Testing a local energy with a kink for a linear-plus-quadratic potential on the line

A particle on the line has H = −d²/dx² + V with V = x² − |x|/2 (ħ²/2m = 1). E₀ is its lowest energy. It is claimed that ξ = exp(|x| − x²/2) has Hξ/ξ ≥ C = 0 for x ≠ 0, and hence that E₀ ≥ C. Check the argument and its conclusion.

Bounds are rounded outwards (lower ones down, upper ones up). Gaps and percentages come from the rounded numbers as printed.

The ground state has no node, so work among even states. By symmetry all formulas are written for x > 0.

With W = −ξ′/ξ = x − 1 and U = V + W′ − W²,
  W′ = 1 and W² = x² − 2x + 1
  U = 3x/2
  U = 3x/2 ≥ 0
so the premise is right. But W jumps from 1 to −1 at the origin, which adds −2δ(x) to U. The argument proves only H + 2δ(x) ≥ 0.

For real W(x), integrating ‖ψ′ + Wψ‖² by parts gives H = A†A + U, with A = d/dx + W and U = V + W′ − W² (W(0) = 0 leaves no boundary term). As A†A ≥ 0, E₀ ≥ inf U, and a number lies under U if the difference can be written with no negative term. With W = ax, U = (1 − a²)x² − x/2 + a, and inf U is largest near a = 0.824. For W = 3x/4,
  W′ = 3/4 and W² = 9x²/16
  U = 7x²/16 − x/2 + 3/4
  U − 17/28 = 7x²/16 − x/2 + 1/7 = (7/16)(x − 4/7)² ≥ 0
so E₀ ≥ 17/28 > 0.6071. That exceeds C, so the conclusion happens to be true.

Upper bound. The mean energy of any trial state is at least E₀. The state ψ = e^(−a²x²/2) has ⟨xⁿ⁺²⟩/⟨xⁿ⟩ = (n + 1)/(2a²) and ⟨x⟩ = 1/(√π·a), and kinetic energy a²/2. So ⟨H⟩ = a²/2 + 1/(2a²) − 1/(2√π·a), which has a minimum near a = 0.927, and a = 11/12 gives E₀ ≤ 121/288 + 72/121 − 6/(11√π) < 0.7075.

So 0.6071 ≤ E₀ ≤ 0.7075, a gap of 13% of the zero-point energy (0.769). Numerically (uncertified) E₀ ≈ 0.70647. On the same scale the lower bound misses it by 13%, and the upper by 0.13%. C = 0 lies below the numerical E₀ by 92% of that scale.